A quantum dot of twelve unit cubes in three layers

Layer 1:
· · · ·
· · · ·
A B C ·

Layer 2:
· · · ·
· D E F
· G H ·

Layer 3:
· I · ·
· J K ·
· · L ·

Layers are stacked along z, with x to the right and y up the page. Bound the lowest eigenvalue λ of the continuum −∇² in the union of A to L, with ψ = 0 on its surface. How much does λ rise when one cube is removed?

Bounds, including those on each rise, are rounded outwards (lower ones down, upper ones up). Gaps and rises come from the printed bounds.

Enlarging the dot lowers λ, so the enclosing 4×3×3 box gives λ ≥ π²(1/16 + 1/9 + 1/9) ≥ 2.810. The ball of the same volume 12, with a radius just under 1.4203, lies lower too (Faber–Krahn), so λ ≥ π²/1.4203² ≥ 4.892. Along a wall-to-wall chord of length ℓ, the kinetic energy is at least π²/ℓ² per unit probability. Summed over the axis-parallel chords through a point, 1/ℓ² is 1/9 + 1/4 + 1/4 = 11/18 in D, E and H; 1/4 + 1/4 + 1/4 = 3/4 in G, J and K; 1/9 + 1/9 + 1 = 11/9 in C; 1/9 + 1/4 + 1 = 49/36 in B and L; 1/9 + 1 + 1 = 19/9 in A and F; 1/4 + 1 + 1 = 9/4 in I. So λ ≥ 11π²/18 ≥ 6.031.

A plane section, which costs at least its own lowest level (certified separately), can replace two of the chords. Each cube then pays for its section and for the chord normal to it.

normal | sections and their lower bounds | a cheapest cube | λ ≥
x | CEHKL 4.69; BDGIJ 8.12; A, F 19.73 | C: 4.69 + π²/9 | 5.78
y | ABCGHL 4.48; DEFJK 4.69; I 19.73 | G: 4.48 + π²/4 | 6.94
z | DEFGH 4.69; IJKL 8.58; ABC 10.96 | H: 4.69 + π²/9 | 5.78

The inscribed 2×1×2 box BCGH gives λ ≤ 3π²/2 ≤ 14.81. A better trial state mixes the normalized ground states of four boxes, each extended by zero: u₁ on BCGH (2×1×2, level 14.81), u₂ on DEGH (2×2×1, level 14.81), u₃ on DEJK (2×1×2, level 14.81) and u₄ on EHKL (1×2×2, level 14.81). Where they overlap, (∫uᵢuⱼ, ∫∇uᵢ·∇uⱼ) is (0.360, 2.67) for u₁u₂, u₂u₃, u₂u₄ and u₃u₄; (0.114, 0.283) for u₁u₄. These are rounded to the safe side, and ψ = 7u₁ + 10u₂ + 8u₃ + 9u₄ has ∫ψ² ≥ 533.004 and ∫|∇ψ|² ≤ 6055.878, so λ ≤ 11.37.

Hersch's method gives each shared face its own number p, and adds p∫ψ² over that face to the energy on one side and −p∫ψ² on the other, which changes nothing in total. Each cube then separates into intervals with these Robin coefficients at their ends (∞ at walls), and λ is at least the lowest cube's level. The table gives each interval's two coefficients and its ground state, with rounded constants and coordinates measured within the cube, and adds up the exact levels, each rounded down.

cube | x ends: ground state | y | z | level ≥
A | (∞, −3.3): sinh(3.29x) | (∞, ∞): sin(πy) | (∞, ∞): sin(πz) | −10.83 + 9.86 + 9.86 = 8.89
B | (3.3, 0.1): sin(1.28x + 0.37) | (∞, ∞): sin(πy) | (∞, −1.8): sinh(1.68z) | 1.63 + 9.86 − 2.82 = 8.67
C | (−0.1, ∞): sin(1.50(1−x)) | (∞, ∞): sin(πy) | (∞, −2): sinh(1.92z) | 2.26 + 9.86 − 3.67 = 8.45
D | (∞, −0.2): sin(1.43x) | (0.1, ∞): sin(1.63(1−y)) | (∞, 0.7): sin(1.92z) | 2.05 + 2.66 + 3.68 = 8.39
E | (0.2, 3.3): sin(1.34(1−x) + 0.38) | (0.1, ∞): sin(1.63(1−y)) | (∞, 0.8): sin(1.96z) | 1.78 + 2.66 + 3.83 = 8.27
F | (−3.3, ∞): sinh(3.29(1−x)) | (∞, ∞): sin(πy) | (∞, ∞): sin(πz) | −10.83 + 9.86 + 9.86 = 8.89
G | (∞, −0.6): sin(1.05x) | (∞, −0.1): sin(1.50y) | (1.8, ∞): sin(2.25(1−z)) | 1.10 + 2.26 + 5.04 = 8.40
H | (0.6, ∞): sin(1.88(1−x)) | (∞, −0.1): sin(1.50y) | (2, 1.3): cos(1.59z − 0.90) | 3.53 + 2.26 + 2.51 = 8.30
I | (∞, ∞): sin(πx) | (−3.3, ∞): sinh(3.29(1−y)) | (∞, ∞): sin(πz) | 9.86 − 10.83 + 9.86 = 8.89
J | (∞, −0.5): sin(1.17x) | (∞, 3.3): sin(2.49y) | (−0.7, ∞): sin(0.921(1−z)) | 1.35 + 6.22 + 0.84 = 8.41
K | (0.5, ∞): sin(1.84(1−x)) | (1.2, ∞): sin(2.09(1−y)) | (−0.8, ∞): sin(0.759(1−z)) | 3.37 + 4.37 + 0.57 = 8.31
L | (∞, ∞): sin(πx) | (∞, −1.2): sinh(0.790y) | (−1.3, ∞): sinh(0.978(1−z)) | 9.86 − 0.63 − 0.96 = 8.27

Hence λ ≥ 8.27, set by E and L, which beats the planes' 6.94. Subdividing tightens this. Each row below uses the optimal p on its grid for the lower bound, and Rayleigh–Ritz with piecewise triquadratic functions for the upper one. Graded parts grow as 1:3:5 from both ends.

parts per side | numbers p | functions | lower | upper | gap/upper | time
1 | 15 | 31 | 8.36 | 10.07 | 17% | 9 ms
2 equal | 204 | 471 | 8.88 | 9.81 | 9.5% | 40 ms
4 equal | 1968 | 4879 | 9.26 | 9.72 | 4.7% | 0.4 s
4 graded | 1968 | 4879 | 9.37 | 9.69 | 3.3% | 0.4 s
6 graded | 7020 | 17831 | 9.50 | 9.67 | 1.8% | 3.6 s

Removing a cube can only raise λ. The same method encloses the new level, here for seven of the cubes, favouring the well-occupied ones, beside the (uncertified) probability that each held before. Rises are measured from [9.50, 9.67].

removed | probability | lower | upper | rise
C | 1.9% | 9.81 | 10.11 | 1.4% to 6.5%
D | 14% | 11.96 | 12.32 | 23% to 30%
E, which cuts off F | 27% | 13.37 | 13.63 | 38% to 44%
F | 0.4% | 9.58 | 9.88 | at most 4.0%
H | 22% | 12.57 | 12.91 | 29% to 36%
J, which cuts off I | 5.1% | 10.38 | 10.67 | 7.3% to 13%
K | 12% | 11.12 | 11.43 | 14% to 21%